Testing a local energy checked on a grid for a linear rotor in an axial field

(a) A linear rotor has H = L² + V with V = −10 cos θ − cos³θ, in units of its rotational constant. E₀ is its lowest energy. The ground state has no node, so work among functions of θ alone. Here ∇²ψ = ψ″ + ψ′ cot θ, with weight sin θ. With c = cos θ ∈ [−1, 1], V = −c³ − 10c. Let C be the least value of Hξ/ξ at c = −1/2, 0 and 1/2, where ξ > 0 has −ξ′/ξ = (2 − 2c) sin θ. Prove or refute the claim E₀ ≥ C.
(b) As in (a), with V = −10 cos θ − 4 cos³θ (which becomes −4c³ − 10c) and −ξ′/ξ = (1 − 4c²) sin θ.

Bounds are rounded outwards (lower ones down, upper ones up), and in the proof C is rounded towards E₀. Gaps and percentages come from the rounded numbers as printed.

(a) The local energy is −c³ − 10c + (−6c² + 4c + 2) − (−4c⁴ + 8c³ − 8c + 4) = 4c⁴ − 9c³ − 6c² + 2c − 2, with the values
  c = −1/2: 1/4 + 9/8 − 3/2 − 1 − 2 = −25/8
  c = 0: −2
  c = 1/2: 1/4 − 9/8 − 3/2 + 1 − 2 = −27/8
so C = −27/8 > −3.38. But as c → 1 it tends to 4 − 9 − 6 + 2 − 2 = −11, which is lower, so Barta's inequality with ξ does not give C.

Take ψ = 1 + 2c, so that ψ′ = −2 sin θ. Averaging over the normalized measure, ⟨cⁿ⁺²⟩/⟨cⁿ⟩ = (n + 1)/(n + 3) and odd moments vanish, so ⟨c²⟩ = 1/3 and ⟨c⁴⟩ = 1/5. Then
  norm = ⟨4c² + 4c + 1⟩ = 4/3 + 1 = 7/3
  kinetic = ⟨−4c² + 4⟩ = −4/3 + 4 = 8/3
  potential = ⟨−4c⁵ − 4c⁴ − 41c³ − 40c² − 10c⟩ = −4/5 − 40/3 = −212/15
and E₀ ≤ (8/3 − 212/15)/(7/3) = −172/35 < −4.91. That is less than C, so the claim is false.

A valid lower bound. For real W(θ), integrating ‖ψ′ + Wψ‖² by parts gives H = A†A + U, with A = d/dθ + W and U = V + div W − W², where div W = W′ + W cot θ. As A†A ≥ 0, E₀ ≥ inf U, and a number lies under U if the difference can be written with no negative term. With W = (bc + a) sin θ, U = b²c⁴ + (2ab − 1)c³ + (a² − b² + 3b)c² + (−2ab + 2a − 10)c − a² − b, and inf U is largest near a = 2.47 and b = −0.290. For W = (5/2 − 13c/40) sin θ,
  div W = −39c²/40 + 5c + 13/40 and W² = −169c⁴/1600 + 13c³/8 − 9831c²/1600 − 13c/8 + 25/4
  U = 169c⁴/1600 − 21c³/8 + 8271c²/1600 − 27c/8 − 237/40
  U + 133/20 = (1 − c)[(c − 1/2)²(1131/800 − 169c/1600) + (c − 3/5)² + (37/3200 − 63c/6400)] ≥ 0
so E₀ ≥ −133/20 = −6.65.

So −6.65 ≤ E₀ ≤ −4.91, a gap of 40% of the zero-point energy (4.39). Numerically (uncertified) E₀ ≈ −6.609. On the same scale the lower bound misses it by 0.93%, and the upper by 39%. C = −3.375 lies above the numerical E₀ by 74% of that scale.

(b) The local energy is −4c³ − 10c + (10c − 16c³) − (−16c⁶ + 24c⁴ − 9c² + 1) = 16c⁶ − 24c⁴ − 20c³ + 9c² − 1, with the values
  c = −1/2: 1/4 − 3/2 + 5/2 + 9/4 − 1 = 5/2
  c = 0: −1
  c = 1/2: 1/4 − 3/2 − 5/2 + 9/4 − 1 = −5/2
so C = −5/2 = −2.5. But as c → 1 it tends to 16 − 24 − 20 + 9 − 1 = −20, which is lower, so Barta's inequality with ξ does not give C.

Take ψ = 1 + 2c, so that ψ′ = −2 sin θ. Averaging over the normalized measure, ⟨cⁿ⁺²⟩/⟨cⁿ⟩ = (n + 1)/(n + 3) and odd moments vanish, so ⟨c²⟩ = 1/3 and ⟨c⁴⟩ = 1/5. Then
  norm = ⟨4c² + 4c + 1⟩ = 4/3 + 1 = 7/3
  kinetic = ⟨−4c² + 4⟩ = −4/3 + 4 = 8/3
  potential = ⟨−16c⁵ − 16c⁴ − 44c³ − 40c² − 10c⟩ = −16/5 − 40/3 = −248/15
and E₀ ≤ (8/3 − 248/15)/(7/3) = −208/35 < −5.942. That is less than C, so the claim is false.

A valid lower bound. With W = (bc² + a) sin θ, U = b²c⁶ + (2ab − b²)c⁴ + (4b − 4)c³ + (a² − 2ab)c² + (2a − 2b − 10)c − a², and inf U is largest near a = 2.69 and b = 0.0927. For W = (7c²/80 + 27/10) sin θ,
  div W = 7c³/20 + 209c/40 and W² = −49c⁶/6400 − 119c⁴/256 − 2727c²/400 + 729/100
  U = 49c⁶/6400 + 119c⁴/256 − 73c³/20 + 2727c²/400 − 191c/40 − 729/100
  U + 3373/400 = (c − 2/3)²[(1 − c)[(1 − c)[(49/6400)(c + 5/3)² + 28637/57600] + 34729/17280] + 2203/210600] + (1849/46800)(c − 232/387)² ≥ 0
so E₀ ≥ −3373/400 > −8.433.

So −8.433 ≤ E₀ ≤ −5.942, a gap of 44% of the zero-point energy (5.60). Numerically (uncertified) E₀ ≈ −8.4022. On the same scale the lower bound misses it by 0.55%, and the upper by 44%. C = −2.5 lies above the numerical E₀ by 105% of that scale.